Uncertainty principles compared for a quadratic-plus-quartic potential in four dimensions

(a) A particle in four dimensions has H = −∇² + V with V = 4r⁴ + r²/2 (ħ²/2m = 1). E₀ is its lowest energy with angular momentum ℓ = 3. Find which inequalities for the kinetic energy T bound E₀, and how well.
(b) As in (a), with V = 4r⁴ + 2r².
(c) As in (a), with V = 4r⁴ + 9r².

Bounds are rounded outwards (lower ones down, upper ones up). Gaps and percentages come from the rounded numbers as printed.

(a) Writing ψ = r³Yf(r), with Y a spherical harmonic, makes f a radial function in 10 dimensions, with ∇²f = f″ + 9f′/r and weight r⁹.

The radial field r^q has divergence (q + 9)r^(q − 1), so Cauchy–Schwarz gives 4T⟨r^(2q)⟩ ≥ (q + 9)²⟨r^(q − 1)⟩². The power means ⟨r^k⟩^(1/k) grow with k.

Hardy, q = −1. T ≥ 16⟨1/r²⟩, so H ≥ U = 4r⁴ + r²/2 + 16/r², and
  r²(U − 59/3) = 4r⁶ + r⁴/2 − 59r²/3 + 16 = (r² − 5/4)²(4r² + 47/6) + (8/3)(r² − 19/16)² ≥ 0
gives E₀ ≥ 59/3 > 19.66.

Coulomb, q = 0. With s = 1/⟨1/r⟩, T ≥ 81/(4s²), while ⟨r⁴⟩ ≥ s⁴ and ⟨r²⟩ ≥ s². So ⟨H⟩ ≥ F = 4s⁴ + s²/2 + 81/(4s²), and
  s²(F − 68/3) = 4s⁶ + s⁴/2 − 68s²/3 + 81/4 = (s² − 4/3)²(4s² + 67/6) + 43/108 ≥ 0
gives E₀ ≥ 68/3 > 22.66.

Heisenberg, q = 1. With s = √⟨r²⟩, T ≥ 25/s², while ⟨r⁴⟩ ≥ s⁴ and ⟨r²⟩ = s². So ⟨H⟩ ≥ F = 4s⁴ + s²/2 + 25/s², and
  s²(F − 79/3) = 4s⁶ + s⁴/2 − 79s²/3 + 25 = 4s²(s² − 3/2)² + (25/2)(s² − 106/75)² + 7/225 ≥ 0
gives E₀ ≥ 79/3 > 26.33.

Upper bound. The mean energy of any trial state is at least E₀. Take f = φ = √r·e^(−2r²), so that f′/φ = 1/(2r) − 4r. Averaging over the normalized φ², ⟨rⁿ⁺²⟩/⟨rⁿ⟩ = (n + 11)/8, so ⟨1/r²⟩ = 8/9, ⟨r²⟩ = 11/8 and ⟨r⁴⟩ = 143/64. Then
  kinetic = ⟨16r² − 4 + 1/(4r²)⟩ = 22 − 4 + 2/9 = 164/9
  potential = ⟨4r⁴ + r²/2⟩ = 143/16 + 11/16 = 77/8
and E₀ ≤ 164/9 + 77/8 = 2005/72 < 27.85.

So 26.33 ≤ E₀ ≤ 27.85, a gap of 5.5% of the height above the bottom of the well. Numerically (uncertified) E₀ ≈ 27.801. On the same scale the lower bounds 19.66, 22.66 and 26.33 miss it by 29%, 18% and 5.3%, and the upper by 0.18%.

(b) Hardy, q = −1. T ≥ 16⟨1/r²⟩, so H ≥ U = 4r⁴ + 2r² + 16/r², and
  r²(U − 64/3) = 4r⁶ + 2r⁴ − 64r²/3 + 16 = (r² − 4/3)²(4r² + 2/3) + 12(r² − 10/9)² ≥ 0
gives E₀ ≥ 64/3 > 21.333.

Coulomb, q = 0. With s = 1/⟨1/r⟩, T ≥ 81/(4s²), while ⟨r⁴⟩ ≥ s⁴ and ⟨r²⟩ ≥ s². So ⟨H⟩ ≥ F = 4s⁴ + 2s² + 81/(4s²), and
  s²(F − 99/4) = 4s⁶ + 2s⁴ − 99s²/4 + 81/4 = (s² − 5/4)²(4s² + 11) + (s² − 7/4)² ≥ 0
gives E₀ ≥ 99/4 = 24.75.

Heisenberg, q = 1. With s = √⟨r²⟩, T ≥ 25/s², while ⟨r⁴⟩ ≥ s⁴ and ⟨r²⟩ = s². So ⟨H⟩ ≥ F = 4s⁴ + 2s² + 25/s², and
  s²(F − 85/3) = 4s⁶ + 2s⁴ − 85s²/3 + 25 = 4s²(s² − 3/2)² + 14(s² − 4/3)² + 1/9 ≥ 0
gives E₀ ≥ 85/3 > 28.333.

Upper bound. Take f = φ = r e^(−9r²/4), so that f′/φ = 1/r − 9r/2. Averaging over the normalized φ², ⟨rⁿ⁺²⟩/⟨rⁿ⟩ = (n + 12)/9, so ⟨1/r²⟩ = 9/10, ⟨r²⟩ = 4/3 and ⟨r⁴⟩ = 56/27. Then
  kinetic = ⟨81r²/4 − 9 + 1/r²⟩ = 27 − 9 + 9/10 = 189/10
  potential = ⟨4r⁴ + 2r²⟩ = 224/27 + 8/3 = 296/27
and E₀ ≤ 189/10 + 296/27 = 8063/270 < 29.863.

So 28.333 ≤ E₀ ≤ 29.863, a gap of 5.1% of the height above the bottom of the well. Numerically (uncertified) E₀ ≈ 29.8228. On the same scale the lower bounds 21.333, 24.750 and 28.333 miss it by 28%, 17% and 5.0%, and the upper by 0.13%.

(c) Hardy, q = −1. T ≥ 16⟨1/r²⟩, so H ≥ U = 4r⁴ + 9r² + 16/r², and
  r²(U − 144/5) = 4r⁶ + 9r⁴ − 144r²/5 + 16 = 4r²(r² − 1)² + 17(r² − 82/85)² + 76/425 ≥ 0
gives E₀ ≥ 144/5 = 28.8.

Coulomb, q = 0. With s = 1/⟨1/r⟩, T ≥ 81/(4s²), while ⟨r⁴⟩ ≥ s⁴ and ⟨r²⟩ ≥ s². So ⟨H⟩ ≥ F = 4s⁴ + 9s² + 81/(4s²), and
  s²(F − 33) = 4s⁶ + 9s⁴ − 33s² + 81/4 = (s² − 1)²(4s² + 8) + 9(s² − 7/6)² ≥ 0
gives E₀ ≥ 33.

Heisenberg, q = 1. With s = √⟨r²⟩, T ≥ 25/s², while ⟨r⁴⟩ ≥ s⁴ and ⟨r²⟩ = s². So ⟨H⟩ ≥ F = 4s⁴ + 9s² + 25/s², and
  s²(F − 112/3) = 4s⁶ + 9s⁴ − 112s²/3 + 25 = (s² − 7/6)²(4s² + 55/3) + 5/108 ≥ 0
gives E₀ ≥ 112/3 > 37.333.

Upper bound. The state f = e^(−ar²/2) has ⟨rⁿ⁺²⟩/⟨rⁿ⟩ = (n + 10)/(2a), and kinetic energy 5a. So ⟨H⟩ = 5a + 120/a² + 45/a, which has a minimum near a = 4.45, and a = 9/2 gives E₀ ≤ 45/2 + 160/27 + 10 = 2075/54 < 38.426.

A more flexible state does better. Take f = (1 + 3r²/4)φ with φ = e^(−21r²/8), so that f′/φ = −63r³/16 − 15r/4. Averaging over the normalized φ², ⟨rⁿ⁺²⟩/⟨rⁿ⟩ = 2(n + 10)/21, so ⟨r²⟩ = 20/21, ⟨r⁴⟩ = 160/147, ⟨r⁶⟩ = 640/441 and ⟨r⁸⟩ = 20480/9261. Then
  norm = ⟨9r⁴/16 + 3r²/2 + 1⟩ = 30/49 + 10/7 + 1 = 149/49
  kinetic = ⟨3969r⁶/256 + 945r⁴/32 + 225r²/16⟩ = 45/2 + 225/7 + 375/28 = 1905/28
  potential = ⟨9r⁸/4 + 177r⁶/16 + 35r⁴/2 + 9r²⟩ = 5120/1029 + 2360/147 + 400/21 + 60/7 = 50060/1029
and E₀ ≤ (1905/28 + 50060/1029)/(149/49) < 38.373.

So 37.333 ≤ E₀ ≤ 38.373, a gap of 2.7% of the height above the bottom of the well. Numerically (uncertified) E₀ ≈ 38.3633. On the same scale the lower bounds 28.800, 33.000 and 37.333 miss it by 25%, 14% and 2.7%, and the upper bounds 38.426 and 38.373 by 0.16% and 0.025%.